Bounds on the spread of a π₁ hole in thiophenol

Thiophenol, C₆H₆S, has the SMILES Sc1ccccc1, whose order numbers its heavy atoms. It is held planar, with these (y, z) in Å: S1 (−0.11, 2.84), C2 (−0.06, 1.10), C3 (−1.28, 0.41), C4 (−1.31, −0.98), C5 (−0.13, −1.71), C6 (1.09, −1.03), C7 (1.12, 0.36), H on S1 (1.21, 3.04). The other hydrogens lie on the outer bisectors, with C–H = 1.09 Å. Ĥ is the Coulomb Hamiltonian of 8 π electrons (50 more are frozen) in 7 orbitals: π₁² π₂² π₃² π₄² of Hartree–Fock (RHF) in cc-pVDZ, and the 3 virtual π combinations closest to the STO-3G space. Its rounded integrals define a finite-basis problem, not the continuum one. Energies are in eV, with totals counted from E(RHF) = −628.248 Eh. The Fock levels are π₁ −14.23 (24% on C2), π₂ −11.36 (52% on S1), π₃ −9.36 (27% on C7), π₄ −8.25 (35% on S1), π₅ 6.35, π₆ 6.45 (33% on C4) and π₇ 12.55. Percentages are uncertified weights of orbitals on atoms and, below, of vectors in excitations i → a of the RHF determinant (only the largest are listed).

ψ is the lowest of 490 ¹A′ states (in Cs). An electron is suddenly removed from π₁. Bound the probability F(t) that the ion is left less than t above ψ, from k Lanczos steps on the normalized hole state. Their diagonal and off-diagonal elements a_k and b_k are fixed by its first 2k energy moments (ψ comes from an untimed, verified diagonalization). Bounds are rounded outwards. Widths are taken from the printed bounds; other table entries, intermediate steps and diagnostics use unrounded values.

The π₁ spin orbital has occupation 0.9854, and its hole spreads over 784 ²A″ states with mean a₁ = 14.530, against Koopmans' 14.23. The variance, b₁² = 2.911², is 14% π₃ π₄ → π₆, 12% π₂ π₄ → π₅ and 11% π₃ π₄ → π₅. By Cantelli, F(11) ≤ 2.911²/(2.911² + 3.530²) ≈ 0.405 and F(23) ≥ 8.470²/(2.911² + 8.470²) ≈ 0.894.

With a₂ = 20.578 and b₂ = 5.805, the orthonormal polynomials at t = 17 are p₁ = 2.470/2.911 = 0.8485 and p₂ = (−3.578×0.8485 − 2.911)/5.805 = −1.0245. So a line at 17 can hold at most 1/(1 + 0.8485² + 1.0245²) ≈ 0.362. It does so when the Lanczos matrix is extended to 3×3 with the diagonal element 17 − 5.805×0.8485/(−1.0245) ≈ 21.8, which gives the rounded weights 0.6149 at 12.6, 0.3611 at 17 and 0.0240 at 27.3. By the Chebyshev–Markov–Stieltjes inequalities, its weight below t, without and with that line, encloses the true one: F(17) is in [0.614, 0.977]. No gap is needed.

The chain goes on with (a, b) = (30.8, 7.4), (34.4, 13.4), …, and 32 steps take 8 ms. The table bounds F(t), and its last row the most that any cell of a fine partition of the energy axis can hold:
t | k = 1 | k = 2 | k = 4 | k = 8 | k = 16 | k = 32
11 | [0, 0.405] | [0, 0.212] | [0, 0.030] | [0, 0.007] | [0, 0.004] | [0.002, 0.004]
13 | [0, 0.784] | [0, 0.764] | [0, 0.762] | [0.017, 0.742] | [0.048, 0.732] | [0.674, 0.718]
14 | [0, 0.968] | [0.032, 0.926] | [0.461, 0.804] | [0.576, 0.775] | [0.667, 0.745] | [0.716, 0.721]
15 | [0.025, 1] | [0.264, 0.951] | [0.632, 0.824] | [0.668, 0.798] | [0.705, 0.762] | [0.718, 0.727]
16 | [0.203, 1] | [0.480, 0.965] | [0.686, 0.853] | [0.702, 0.830] | [0.718, 0.801] | [0.721, 0.790]
17 | [0.418, 1] | [0.614, 0.977] | [0.712, 0.899] | [0.723, 0.876] | [0.733, 0.855] | [0.779, 0.818]
19 | [0.702, 1] | [0.755, 0.994] | [0.759, 0.992] | [0.779, 0.984] | [0.808, 0.965] | [0.822, 0.944]
23 | [0.894, 1] | [0.899, 1] | [0.955, 0.998] | [0.966, 0.997] | [0.976, 0.996] | [0.986, 0.994]
any one line | ≤ 1 | ≤ 0.91 | ≤ 0.78 | ≤ 0.74 | ≤ 0.72 | ≤ 0.72

Diagonalization (uncertified) finds the main lines 0.71 at 12.93 (68% π₁ hole), 0.067 at 15.99 (22% π₃ π₄ → π₆), 0.048 at 19.19 (16% π₂ π₄ → π₅) and 0.080 at 19.21 (15% π₂ π₄ → π₆). The widest interval left, at t = 19, is 0.19 eV from the line at 19.19. By k = 32, at least 28% of the π₁ hole is provably outside its strongest line.

For each hole, the same bounds on F at a window's two ends bound the weight in it:
hole | occupation | a₁ | b₁ | k | heaviest Ritz line | window | weight in it
π₁ | 0.985 | 14.53 | 2.91 | 32 | 0.714 at 12.93 | 11 to 15 | [0.715, 0.724]
π₂ | 0.988 | 11.57 | 2.59 | 32 | 0.907 at 10.91 | 9 to 13 | [0.909, 0.925]
π₃ | 0.963 | 10.07 | 2.93 | 32 | 0.935 at 9.35 | 7 to 11 | [0.935, 0.936]
π₄ | 0.972 | 8.75 | 2.74 | 32 | 0.957 at 8.20 | 6 to 10 | [0.956, 0.957]